5 + 3 unequal charges on the sphere S² with the long-range repulsion −r

8 classical particles lie on the unit sphere in ℝ³: 5 of kind A with charge q = 1 and 3 of kind B with charge q = 10. A pair at chord distance r has the energy qq′ times −r. Enclose the lowest total energy E₀.

Bounds are rounded outwards (lower ones down, upper ones up). Unless stated otherwise, gaps come from the printed bounds.

With t = x·y = 1 − r²/2, two unit charges have f(t) = −(2 − 2t)^(1/2). The zonal polynomials of S² are P₁ = t, P₂ = (3t² − 1)/2, P₃ = (5t³ − 3t)/2, P₄ = (35t⁴ − 30t² + 3)/8, … By the addition theorem, Σ_ij z_i z_j P_k(t_ij) ≥ 0 for any weights z.

First take z = q. Then any h = Σ c_k P_k ≤ f with c₁, c₂, … ≥ 0 gives E₀ ≥ [1225c₀ − 305h(1)]/2, as Σq = 35 and Σq² = 305. That is the Delsarte–Yudin problem for M = 245/61 ≈ 4.016 equal particles. If their low multipoles vanished, a particle's partners would have Σ t^j = M⟨t^j⟩ − 1, with the uniform average ⟨t^j⟩, that is −1, 0.3388, −1, … The best h of degree m touches f at the nodes t of their Gauss or Radau rule, with weights w, and proves 152.5 Σ w f. The table uses the unrounded t and w.
m | t (w) | f(t) | lower bound
1 | −0.332 (3.02) | −1.632 | −750.67
2 | −1 (0.02), −0.328 (3) | −2.000, −1.630 | −750.57

A single h touches f at the same t for all pairs, whatever their charges. Instead give pairs of the kinds a and b their own h_ab = c_ab + Σ G_k[a, b] P_k ≤ f. If the matrices G_k are positive semidefinite, each multipole term T_k = ½ Σ_ij q_i q_j G_k[a_i, a_j] P_k(t_ij) is nonnegative, and E is a constant plus Σ_pairs qq′(f − h_ab) + Σ T_k. A certificate of degree 3, checked in interval arithmetic, is
h_AA = −1.41084 + 0.8109 P₁ + 0.2721 P₂ + 0.0505 P₃
h_AB = −1.37373 + 0.7067 P₁ + 0.081 P₂ + 0.0006 P₃
h_BB = −1.4211 + 0.616 P₁ + 0.0242 P₂ + 0.0001 P₃
The G_k pass an exact positivity test, with determinants 9.0×10⁻⁵, 2.4×10⁻⁵, 4.7×10⁻⁶. The constant is qq′c_ab for each pair, less ½q² Σ_k G_k[a, a] for each particle:
E₀ ≥ 10 × (−1.41084) + 150 × (−1.37373) + 300 × (−1.4211) − 2.5 × 1.1335 − 150 × 0.6403 = −745.37665.

Semidefinite programs give the best certificates. The middle columns are the dual optimum's nearest shell with at least 0.05 partners, as t (partners), and are uncertified.
degree | A around A | A around B | B around B | lower bound | seconds
1 | 0.22 (4) | −0.074 (5) | −0.478 (2) | −748.15 | 0.08
2 | 0.777 (1.69) | 0.035 (4.83) | −0.5 (2) | −745.472 | 0.1
3 | 0.817 (2.65) | −0.011 (4.71) | −0.48 (2) | −745.337 | 0.1
4 | 0.854 (2.35) | 0.019 (4.43) | −0.485 (2) | −745.215 | 0.2
7 | 0.901 (1.7) | 0.068 (4.1) | −0.496 (2) | −745.0377 | 0.3
14 | 0.901 (1.62) | 0.082 (3.93) | −0.498 (2) | −745.0280 | 0.7

The best of 800 numerical descents (point group Cs) has its nearest pairs in these ranges (up to four in a row).
pairs | t (partners) | energy of all such pairs
A around A | 0.95 to 0.89 (1.6), −0.9 to −0.99 (2.4) | −13.5561
A around B | 0.18 (0.33), 0.12 to 0.1 (2.67), −0.04 (0.67), −0.14 (0.33) | −212.1327
B around B | −0.5 (2) | −519.2956
So −745.0280 ≤ E₀ ≤ −744.9844. Relative to the correlation energy (the 131.7 saved over random positions), the gap is 4.2% with a single h of degree 2, and with matrices 2.4% at degree 1, 0.37% at 2, 0.27% at 3, 0.18% at 4, 0.040% at 7 and 0.033% at 14.

From unrounded values, the last gap comes from f − h on AB pairs (22%), T₄ (22%), f − h on AA pairs (19%), T₁₀ (15%) and other terms, each no larger (22% in all).